22 + 10 unequal charges on the sphere S² with the Gaussian core exp(−3r²)

32 classical particles lie on the unit sphere in ℝ³: 22 of kind A with charge q = 1 and 10 of kind B with charge q = 3. A pair at chord distance r has the energy qq′ times exp(−3r²). Enclose the lowest total energy E₀.

Bounds are rounded outwards (lower ones down, upper ones up). Unless stated otherwise, gaps come from the printed bounds.

With t = x·y = 1 − r²/2, two unit charges have f(t) = exp(6t − 6). The zonal polynomials of S² are P₁ = t, P₂ = (3t² − 1)/2, P₃ = (5t³ − 3t)/2, P₄ = (35t⁴ − 30t² + 3)/8, … By the addition theorem, Σ_ij z_i z_j P_k(t_ij) ≥ 0 for any weights z.

First take z = q. Then any h = Σ c_k P_k ≤ f with c₁, c₂, … ≥ 0 gives E₀ ≥ [2704c₀ − 112h(1)]/2, as Σq = 52 and Σq² = 112. That is the Delsarte–Yudin problem for M = 169/7 ≈ 24.143 equal particles. If their low multipoles vanished, a particle's partners would have Σ t^j = M⟨t^j⟩ − 1, with the uniform average ⟨t^j⟩, that is −1, 7.0476, −1, 3.8286, −1, 2.449, … The best h of degree m touches f at the nodes t of their Gauss or Radau rule, with weights w, and proves 56 Σ w f. The table skips some m, and uses the unrounded t and w.
m | t (w) | f(t) | lower bound
1 | −0.043 (23.14) | 0.001913 | 2.4
2 | −1 (5.75), 0.273 (17.39) | 6.144×10⁻⁶, 0.01276 | 12.4
3 | −0.600 (11.44), 0.501 (11.71) | 6.780×10⁻⁵, 0.04995 | 32.7
4 | −1 (2.52), −0.333 (11.65), 0.601 (8.98) | 6.144×10⁻⁶, 0.0003362, 0.09109 | 46.0
5 | −0.792 (6.18), −0.075 (10.01), 0.669 (6.95) | 2.137×10⁻⁵, 0.001583, 0.1372 | 54.27
7 | −0.890 (3.35), −0.462 (6.68), 0.149 (7.58), 0.712 (5.53) | 1.188×10⁻⁵, 0.0001551, 0.006061, 0.1774 | 57.57

A single h touches f at the same t for all pairs, whatever their charges. Instead give pairs of the kinds a and b their own h_ab = c_ab + Σ G_k[a, b] P_k ≤ f. If the matrices G_k are positive semidefinite, each multipole term T_k = ½ Σ_ij q_i q_j G_k[a_i, a_j] P_k(t_ij) is nonnegative, and E is a constant plus Σ_pairs qq′(f − h_ab) + Σ T_k. A certificate of degree 4, checked in interval arithmetic, is
h_AA = 0.05868 + 0.173 P₁ + 0.1899 P₂ + 0.1499 P₃ + 0.0742 P₄
h_AB = 0.05623 + 0.1508 P₁ + 0.1621 P₂ + 0.1173 P₃ + 0.0497 P₄
h_BB = 0.0516 + 0.1315 P₁ + 0.1385 P₂ + 0.0932 P₃ + 0.0346 P₄
The G_k pass an exact positivity test, with determinants 8.9×10⁻⁶, 2.5×10⁻⁵, 0.00021, 9.7×10⁻⁵. The constant is qq′c_ab for each pair, less ½q² Σ_k G_k[a, a] for each particle:
E₀ ≥ 231 × 0.05868 + 660 × 0.05623 + 405 × 0.0516 − 11 × 0.587 − 45 × 0.3978 = 47.20688.

Semidefinite programs give the best certificates. The middle columns are the dual optimum's nearest shell with at least 0.05 partners, as t (partners), and are uncertified.
degree | A around A | A around B | B around B | lower bound | seconds
1 | −0.003 (21) | −0.038 (22) | −0.073 (9) | 2.5 | 0.05
2 | 0.328 (16.44) | 0.279 (15.91) | 0.231 (7.04) | 12.6 | 0.07
4 | 0.683 (9.77) | 0.603 (6.9) | 0.534 (4.34) | 47.28 | 0.1
7 | 0.845 (5.82) | 0.665 (3.27) | 0.612 (3.97) | 59.168 | 0.2
10 | 0.88 (4.22) | 0.654 (1.94) | 0.623 (4.4) | 59.503 | 0.3
16 | 1 (0.09) | 0.657 (1.93) | 0.622 (4.4) | 59.507 | 0.5
24 | 1 (0.09) | 0.666 (1.92) | 0.621 (4.38) | 59.514 | 0.8

The best of 800 numerical descents (point group C1) has its nearest pairs in these ranges (up to four in a row).
pairs | t (partners) | energy of all such pairs
A around A | 0.95 to 0.62 (6.55), 0.56 to −0.8 (13.09), −0.86 to −1 (1.36) | 25.547
A around B | 0.76 to −1 (22) | 18.156
B around B | 0.64 to 0.55 (3.6), 0.14 (0.2), 0.005 to −0.13 (2.2), −0.2 to −0.31 (0.8) | 16.088
So 59.514 ≤ E₀ ≤ 59.791. Relative to the correlation energy (the 48.21 saved over random positions), the gap is 4.6% with a single h of degree 7, and with matrices 119% at degree 1, 98% at 2, 26% at 4, 1.3% at 7, 0.60% at 10, 0.59% at 16 and 0.57% at 24.

From unrounded values, the last gap comes from f − h on AB pairs (33%), f − h on BB pairs (21%), T₅ (6%), f − h on AA pairs (6%) and other terms, each no larger (34% in all). In the degree-24 certificate, the top eigenvectors of G₁, G₂, …, times the charges, weight a B 2.75, 2.7, 2.6, 2.39, 2.04, 1.37, 0.41, −0.76 times as much as an A, against the charge ratio 3.